The mixture A₅B in a one-dimensional trap, with Gaussian forces

Five bosons A of mass 1 and one particle B of mass 2 move in ℝ, each with p²/2m + ½mx² (ħ = ω = 1). A pair at distance r has V = −exp(−r²) for AA and V = 0.5 exp(−r²) for AB. E is the ground-state energy.

Bounds, including those on the pairs' levels, are rounded outwards (lower ones down, upper ones up). The gap and percentages come from the printed numbers.

The total mass is 5 + 2 = 7. Post's identity makes H − 1/2 a sum of pair terms ½wp² + ½kr² + V, with k = mm′/7 and w = (m + m′)²/(7mm′). Bazley's projection certifies their levels.
pair | number | k | w | √(wk) | first order | level ≥
AA | 10 | 1/7 | 4/7 | 0.2857 | 0.1429 − 0.5774 | −0.5422
AB | 5 | 2/7 | 9/14 | 0.4286 | 0.2143 + 0.3162 | 0.5017
So E ≥ 0.5 − 10 × 0.5422 + 5 × 0.5017 = −2.4135.

The internal kinetic energy of A₅ can be reshared, since any normalized mix of pᵢ − P/N, pⱼ − P′/N′ and two species' relative momentum is conjugate to r, with P and P′ their total momenta. A share s from N bosons of total mass M gives like pairs w = 4s/M, and n unlike pairs √w = Σ√(s(N − 1)²/Mn) + √((M + M′)²/7MM′n). A gives 0.976 (was 5/7) to AA and 0.024 (was 2/7) to AB (0.28 s to optimize).
pair | w, rounded down | √(wk) | first order | level ≥
AA | 0.976 × 4/5 ≥ 0.78080 | 0.3340 | 0.1670 − 0.5474 | −0.4815
AB | [√(0.024 × 16/25) + √(7/50)]² ≥ 0.24810 | 0.2662 | 0.1331 + 0.3597 | 0.4499
Now E ≥ 0.5 − 10 × 0.4815 + 5 × 0.4499 = −2.0655.

From above take exp(−½Σar²), with a = 0.39 for AA and 0.14 for AB. A pair has ⟨r²⟩ = (1/2)R and ⟨exp(−r²)⟩ = (1 + R)^(−1/2), where R is its resistance in a network of conductances a. Modes within A have stiffness 5 × 0.39 + 1 × 0.14 = 2.09. Energies are rounded up.
pair | R | (1/4)a(1/m + 1/m′) | (1/4)kR | ⟨V⟩ | all such pairs
AA | 2/2.09 ≈ 0.95694 | 0.19500 | 0.03418 | −0.71484 | −4.85660
AB | (4/5)/2.09 + 1/0.7000 ≈ 1.81135 | 0.05250 | 0.12939 | 0.29821 | 2.40050
With the centre of mass, E ≤ −1.9561.

So −2.0655 ≤ E ≤ −1.9561. The gap 0.1094 is 1.3% of the trial state's Σ|⟨V⟩| = 8.64, and resharing closed 76% of Post's. Gaussians of the unrounded widths overshoot the reshared levels by totals of 0.0482 for AA and 0.0597 for AB, leaving 0.0015 for the trial state's extra kinetic energy and rounding. Attraction wins, as E is below the free 3. Without the trap this state has internal energy −3.444 or less, so some of the atoms bind by themselves.

Changing only AB gives:
V for AB | A's share to AB | Post | reshared | upper
−0.5 exp(−r²) | 0.13 | −5.537 | −5.443 | −5.393
0.25 exp(−r²) | 0.034 | −3.094 | −2.795 | −2.738
exp(−r²) | 0.062 | −1.336 | −1.071 | −0.579